Masses 1, 2 and 2 with charges 1, 2 and 3 in a 3D trap, at coupling 0.2

In the 3D continuum (ħ = 1), with no exchange symmetry imposed,
H = p₁²/2 + p₂²/4 + p₃²/4 + r₁²/2 + r₂² + 3r₃²/2 + 0.4/r₁₂ + 0.6/r₁₃ + 1.2/r₂₃.
Bound the lowest energy E.

Final and intermediate bounds are rounded outwards (lower ones down, upper ones up), with their coefficients rounded in the safe direction. Gaps come from the printed bounds.

1. No repulsion. Dropping the positive repulsion leaves independent oscillators, so E ≥ (3/2)(1 + 1 + √6/2) ≥ 4.837.

2. Tangents. By convexity in r², g/r ≥ 3g/(2d) − gr²/(2d³):
d = 1.7: 0.4/r₁₂ ≥ 0.3529 − 0.082r₁₂²/2
d = 1.6: 0.6/r₁₃ ≥ 0.5625 − 0.147r₁₃²/2
d = 1.4: 1.2/r₂₃ ≥ 1.2857 − 0.438r₂₃²/2
The potential is then at least 2.2011 + Σ Kᵢⱼrᵢ·rⱼ/2, with K = [0.771, 0.082, 0.147; 0.082, 1.48, 0.438; 0.147, 0.438, 2.415].

3. A sum of squares. For symmetric B and the mass matrix M, Σ ‖(∇ⱼ + (Br)ⱼ)ψ‖²/(2mⱼ) ≥ 0 says that the kinetic energy plus r·BM⁻¹Br/2 is at least (3/2)Σ Bᵢᵢ/mᵢ. B = [0.86, 0.04, 0.07; 0.04, 1.69, 0.22; 0.07, 0.22, 2.17] leaves
K − BM⁻¹B = [0.02815, 0.0061, 0.00645; 0.0061, 0.02615, 0.0106; 0.00645, 0.0106, 0.03145],
which is diagonally dominant, hence nonnegative. Dropping it, E ≥ 2.2011 + (3/2)(0.86 + 1.69/2 + 2.17/2) ≥ 6.386.

4. A Gaussian trial state. In exp(−r·Cr/20), ⟨pᵢ²⟩ = 0.15Cᵢᵢ, and each Cartesian component has the covariance 5C⁻¹. A component of rᵢⱼ has the variance σ² = 5(C⁻¹ᵢᵢ + C⁻¹ⱼⱼ − 2C⁻¹ᵢⱼ), and ⟨1/rᵢⱼ⟩ = √(2/π)/σ. Take C = [8, 1, 1; 1, 16, 3; 1, 3, 21], whose leading minors are 8, 127, 2585, with C⁻¹ = [327, −18, −13; −18, 167, −23; −13, −23, 127]/2585.
Kinetic energy: 0.075(8 + 16/2 + 21/2) = 1.9875
Trap: (15/2)(327 + 2·167 + 3·127)/2585 ≤ 3.0233
Repulsion: √(1034/π)·(0.4/√530 + 0.6/√480 + 1.2/√340) ≤ 1.9928
So E ≤ 1.9875 + 3.0233 + 1.9928 ≤ 7.004.

Result: 6.386 ≤ E ≤ 7.004. The gap is 28.5% of the trial energy's rise above step 1, 2.167.

Second case. With no exchange symmetry imposed,
H = p₁²/2 + p₂²/4 + p₃²/4 + r₁²/2 + r₂² + 3r₃²/2 + 1/r₁₂ + 1.5/r₁₃ + 3/r₂₃.

1. No repulsion. As in the last case.

2. Tangents. By convexity in r², g/r ≥ 3g/(2d) − gr²/(2d³):
d = 2: 1/r₁₂ ≥ 0.75 − 0.125r₁₂²/2
d = 1.8: 1.5/r₁₃ ≥ 1.25 − 0.258r₁₃²/2
d = 1.6: 3/r₂₃ ≥ 2.8125 − 0.733r₂₃²/2
The potential is then at least 4.8125 + Σ Kᵢⱼrᵢ·rⱼ/2, with K = [0.617, 0.125, 0.258; 0.125, 1.142, 0.733; 0.258, 0.733, 2.009].

3. A sum of squares. B = [0.77, 0.06, 0.14; 0.06, 1.44, 0.43; 0.14, 0.43, 1.94] leaves
K − BM⁻¹B = [0.0125, 0.0055, 0.0015; 0.0055, 0.00915, −0.0021; 0.0015, −0.0021, 0.01515],
which is diagonally dominant, hence nonnegative. Dropping it, E ≥ 4.8125 + (3/2)(0.77 + 1.44/2 + 1.94/2) ≥ 8.502.

4. A Gaussian trial state. Take C = [7, 1, 2; 1, 13, 5; 2, 5, 18], whose leading minors are 7, 90, 1413, with C⁻¹ = [209, −8, −21; −8, 122, −33; −21, −33, 90]/1413.
Kinetic energy: 0.075(7 + 13/2 + 18/2) = 1.6875
Trap: (15/2)(209 + 2·122 + 3·90)/1413 ≤ 3.8376
Repulsion: √(565.2/π)·(1/√347 + 1.5/√341 + 3/√278) ≤ 4.2230
So E ≤ 1.6875 + 3.8376 + 4.2230 ≤ 9.749.

Result: 8.502 ≤ E ≤ 9.749. The gap is 25.4% of the trial energy's rise above step 1, 4.912.

Third case. With no exchange symmetry imposed,
H = p₁²/2 + p₂²/4 + p₃²/4 + r₁²/2 + r₂² + 3r₃²/2 + 2/r₁₂ + 3/r₁₃ + 6/r₂₃.

1. No repulsion. Dropping the positive repulsion leaves independent oscillators, so E ≥ (3/2)(1 + 1 + √6/2) ≥ 4.83.

2. Tangents. By convexity in r², g/r ≥ 3g/(2d) − gr²/(2d³):
d = 2: 2/r₁₂ ≥ 1.5 − 0.25r₁₂²/2
d = 2: 3/r₁₃ ≥ 2.25 − 0.375r₁₃²/2
d = 1.9: 6/r₂₃ ≥ 4.736 − 0.875r₂₃²/2
The potential is then at least 8.486 + Σ Kᵢⱼrᵢ·rⱼ/2, with K = [0.375, 0.25, 0.375; 0.25, 0.875, 0.875; 0.375, 0.875, 1.75].

3. A sum of squares. B = [0.57, 0.16, 0.23; 0.16, 1.16, 0.58; 0.23, 0.58, 1.74] leaves
K − BM⁻¹B = [0.01085, −0.0007, −0.0026; −0.0007, 0.0084, −0.0028; −0.0026, −0.0028, 0.0151],
which is diagonally dominant, hence nonnegative. Dropping it, E ≥ 8.486 + (3/2)(0.57 + 1.16/2 + 1.74/2) ≥ 11.51.

4. A Gaussian trial state. Take C = [6, 1, 2; 1, 11, 6; 2, 6, 17], whose leading minors are 6, 65, 869, with C⁻¹ = [151, −5, −16; −5, 98, −34; −16, −34, 65]/869.
Kinetic energy: 0.075(6 + 11/2 + 17/2) = 1.5
Trap: (15/2)(151 + 2·98 + 3·65)/869 ≤ 4.678
Repulsion: √(347.6/π)·(2/√259 + 3/√248 + 6/√231) ≤ 7.464
So E ≤ 1.5 + 4.678 + 7.464 ≤ 13.65.

Result: 11.51 ≤ E ≤ 13.65. The gap is 24.3% of the trial energy's rise above step 1, 8.82.